An acceptor in a cubic valence band without spin–orbit coupling under uniaxial strain

The Luttinger parameters are γ₁ = 1, γ₂ = 0.3 and γ₃ = 0.2. With spin-1 matrices J, in effective atomic units, H = 1.1p² − 0.9Σ_a p_a²J_a² − 0.6Σ_(a<b) p_ap_b(J_aJ_b + J_bJ_a) + 0.25J_z² − 1/r. Enclose E, the lowest level with F_z = L_z + J_z ≡ 1 mod 4 and odd parity, in the 3D continuum.

Bounds, including intermediate ones, are rounded outwards (lower ones down, upper ones up); even an exact value may get a small safety margin. Gaps and percentages come from the printed numbers.

The bands' inverse masses are 0.4 and 2.2 along [001], and 0.6 and 1.8 along [111]. At p = 0 the states J_z = 1, 0, −1 have energies 0.25, 0 and 0.25, so the lowest edge is E₀ = 0. The kinetic energy is ½p·Gp for a 9×9 matrix G, whose symmetric choice has eigenvalues −0.2 (×3), 1 (×3), 1.6 (×2) and 3.4. The momenta commute, so 0.6iε_abc J_c can be added to G_ab for free, which makes them 0.4 (×6), 1 (×2) and 4.6.

The kinetic energy is at least 0.1995p², and the sector's lowest Coulomb level has n = 2, so E ≥ −1/(2·0.399·2²) ≥ −0.3133. From above, the trial function r e^(−λr) with nℓ, m, spin = 2p, 1, 0 has ⟨H⟩ = 0.38λ² − 0.5λ, and λ = 0.66 gives E ≤ −0.1644.

To prove E ≥ ε, show that H − ε has no negative eigenvalue. For a share t of the kinetic energy, write H − ε = [t(p² + λ²)/2 − 1/r] + W. The bracket is diagonal in the Sturmians, which are Coulomb functions with the common exponent λ and ⟨1/r⟩ = 1. Its entries are tλn − 1, with n = radial nodes + ℓ + 1, so only the first few are negative. W is a sum of squares ‖Xψ‖². Projecting each Xψ on a few Sturmians can only lower it, and leaves a finite matrix (Bazley–Fox).

Now every square is projected on n ≤ N + 1 and ℓ ≤ max ℓ + 1. The upper bound is Rayleigh–Ritz's on n ≤ N, with its own λ, and both are checked in interval arithmetic.
N | max ℓ | functions | λ | t | lower | upper | gap/binding | seconds, given λ
2 | 1 | 2 | 1.1 | 0.39 | −0.243 | −0.178 | 0.29 | 0.09
3 | 2 | 4 | 1.1 | 0.39 | −0.237 | −0.185 | 0.23 | 0.1
4 | 3 | 11 | 1.1 | 0.37 | −0.2257 | −0.2176 | 0.036 | 0.1
6 | 5 | 33 | 1.5 | 0.19 | −0.22320 | −0.22181 | 0.0062 | 0.1
8 | 6 | 63 | 1.5 | 0.19 | −0.22280 | −0.22213 | 0.0030 | 0.1
11 | 7 | 152 | 1.5 | 0.19 | −0.222581 | −0.222499 | 3.7e-4 | 0.2
15 | 8 | 256 | 1.5 | 0.19 | −0.222560 | −0.222510 | 2.2e-4 | 0.3
21 | 9 | 580 | 2 | 0.11 | −0.2225427 | −0.2225383 | 2.0e-5 | 1
24 | 10 | 700 | 2 | 0.11 | −0.2225424 | −0.2225384 | 1.8e-5 | 2
The binding energy obeys 0.2225384 ≤ −E ≤ 0.2225424, and relative gaps use its lower end. The earlier lower bound falls short of the best upper one by 41% (G's least eigenvalue).

At N = 15 and ε = −0.222560, W = ½p·(G − 0.19)p + diag(0.25881, 0.00881, 0.25881).

Keeping only the lowest angular momenta, at N = 15 and the same λ, with t searched afresh:
max ℓ | its weight in ψ at N = 24 (uncertified) | lower | upper
1 | 0.9146 | −0.250 | −0.185
3 | 0.0793 | −0.2248 | −0.2187
5 | 0.0056 | −0.22273 | −0.22219

The best Ritz function's moments (uncertified), with the first trial's in brackets, are ⟨1/r⟩ ≈ 0.459 (0.330), ⟨r⟩ ≈ 2.79 (3.79), ⟨p²⟩ ≈ 0.936 (0.436), ⟨J_z⟩ ≈ 0.0149 (0) and ⟨J_z²⟩ ≈ 0.0273 (0).

Other levels, bounded the same way:
sector | level | lower | upper | level − E ≥ | ≤
F_z ≡ 1 mod 4, even | 1 | −0.48457 | −0.48393 | −0.26204 | −0.26138
F_z ≡ 0 mod 4, even | 1 | −0.72028 | −0.71995 | −0.49775 | −0.49740
F_z ≡ 0 mod 4, odd | 1 | −0.11482 | −0.11476 | 0.10771 | 0.10779

Varying the coefficient of J_z²:
coefficient of J_z² | binding at least | at most
0 | 0.25074 | 0.25075
0.125 | 0.22750 | 0.22751
0.25 | 0.22253 | 0.22255
0.5 | 0.21795 | 0.21797
1 | 0.21371 | 0.21373